A random-field ferromagnet on the diamond lattice, repeating every 24 sites

The infinite diamond lattice has sites (0,0,0), (1,1,1), repeated with periods (2,2,0), (2,0,2) and (0,2,2), with metric R² = x² + y² + z². Spins σ = ±1 have H = −Σ J σσ′ − Σ η σ, with bonds on the pairs at R² = 3. The couplings have periods (6,6,0), (4,0,4) and (0,4,4). A cell's sites are a (0,0,0), b (2,2,0), c (4,4,0), d (1,1,1), e (3,3,1), f (5,5,1), g (2,0,2), h (0,2,2), i (4,2,2), j (2,4,2), k (6,4,2), l (4,6,2), m (3,1,3), n (1,3,3), o (5,3,3), p (3,5,3), q (7,5,3), r (5,7,3), s (2,2,4), t (4,4,4), u (6,6,4), v (3,3,5), w (5,5,5), x (7,7,5). Two letters name a bond, which may cross into the next cell. Unless listed, J = 1 and η = 0.

Sample 1: η = −1 on l, x; η = 1 on d, m; η = −2 on b, n; η = 2 on c; η = −3 on h; η = 3 on a, u; η = −4 on i, v; η = 4 on r.
Sample 2: η = −1 on e, l, r; η = −2 on h, j, t, v, x; η = 2 on k, p, w; η = −3 on q, s; η = 3 on b, d, g, n; η = −4 on a; η = 4 on c, i.
Sample 3: η = −1 on g, h; η = 1 on j, k, l, q; η = −2 on o, w; η = −3 on p; η = 4 on x.
Sample 4: η = −1 on i, n; η = 1 on r, u; η = −2 on j, p; η = 2 on v; η = −3 on q; η = 3 on f, l; η = −4 on a, g; η = 4 on d, s, w.

Bound each sample's ground-state energy per cell, E₀, over all configurations of the infinite lattice.

Per cell, E = −S + 2W, where S is the sum of the strengths |J| and |η|, and W is that sum over the broken (positive) terms. A path of bonds between opposite fields, written [a…b], must break a bond or an end's field. If such paths are weighted so that those through each term add to at most its strength, their total weight is at most W. Those tried here repeat no letter and have at most 6 terms.

Sample 1 has S = 79. Its shortest candidates have 3 terms ([an], [bd], [dh], [hr], [im], [lr], [ux]), and the best weights give W ≥ 6. Breaking an, hr, im, lr, ux, d in every cell (a single letter is a field) would pay for these, but gives [adh] no break. Allowing up to 4, 5 terms (34, 94 candidates) gives 10, 13.
The certificate puts weight 1 on [an], [dh], [hr], [im], [adb], [cfl], [iwu], [amsn], [bplr], [cqgv], [iecr], [uqkx], [uxsv]. So E₀ ≥ −79 + 2·13 = −53.
Setting σ = +1 only on r, u breaks cr, hr, lr, qu, uw, ux, a, c, d, m, so W = 13 and E₀ = −53. The shortest paths proved 46% of W. A ground state can break terms with spare strength only at zero density, and here these are af, be, bo, dg, ej, fk, gm, hn, hv, io, jn, jp, jw, ko, lx, ot, pt, ru, tv, tw, h, i, r, v.

Sample 2 has S = 97. Its shortest candidates have 3 terms ([ad], [an], [be], [ce], [cq], [cr], [dh], [ei], [gq], [gv], [hn], [jn], [jp], [jw], [kq], [kx], [lp], [ns], [pt], [tw]), and the best weights give W ≥ 16. Breaking ad, cq, cr, dh, gq, gv, jw, kq, kx, tw, e, n, p in every cell would pay for these, but gives [amg] no break. Allowing up to 4, 5 terms (71, 208 candidates) gives 22, 23.
The certificate puts weight 1 on [an], [ad], [cr], [cq], [dh], [ei], [gv], [gq], [hn], [jw], [ns], [tw], [ami], [afk], [bpj], [bot], [cfl], [gms], [kxs], [ptv], [plx], [iwux], [iokq]. So E₀ ≥ −97 + 2·23 = −51.
Setting σ = +1 on the whole cell breaks a, e, h, j, l, q, r, s, t, v, x, so W = 23 and E₀ = −51. The shortest paths proved 70% of W. Strength is spare on bd, be, ce, dg, ej, hr, hv, jn, lr, qu, ru, sv, b, c, d.

Sample 3 has S = 65. Its shortest candidates have 3 terms ([gq], [jp], [jw], [ko], [lp]), and the best weights give W ≥ 4. Breaking gq, ko, lp, j in every cell would pay for these, but gives [hrl] no break. Allowing up to 4, 5, 6 terms (13, 51, 176 candidates) gives 6, 6, 8.
The certificate puts weight 1 on [jp], [ko], [hrl], [plx], [wux], [gqkx], [oimsx], [pbecq]. So E₀ ≥ −65 + 2·8 = −49.
Setting σ = +1 only on x breaks kx, lx, sx, ux, j, k, l, q, so W = 8 and E₀ = −49. The shortest paths proved 50% of W.

Sample 4 has S = 87. Its shortest candidates have 3 terms ([ad], [af], [dg], [gv], [iw], [jw], [lp], [ns], [qu]), and the best weights give W ≥ 9. Breaking ad, af, dg, gv, iw, jw, lp, ns, qu in every cell would pay for these, but gives [ams] no break. Allowing up to 4, 5 terms (40, 129 candidates) gives 15, 16.
The certificate puts weight 1 on [ad], [af], [dg], [gv], [jw], [lp], [ns], [qu], [fkq], [gms], [ptw], [qcr], [anhd], [amiw], [dboi], [fcej]. So E₀ ≥ −87 + 2·16 = −55.
Setting σ = −1 only on a, g, m, q breaks ad, af, an, cq, dg, gv, im, kq, ms, qu, i, j, n, p, so W = 16 and E₀ = −55. The shortest paths proved 56% of W.

All this took 2 s.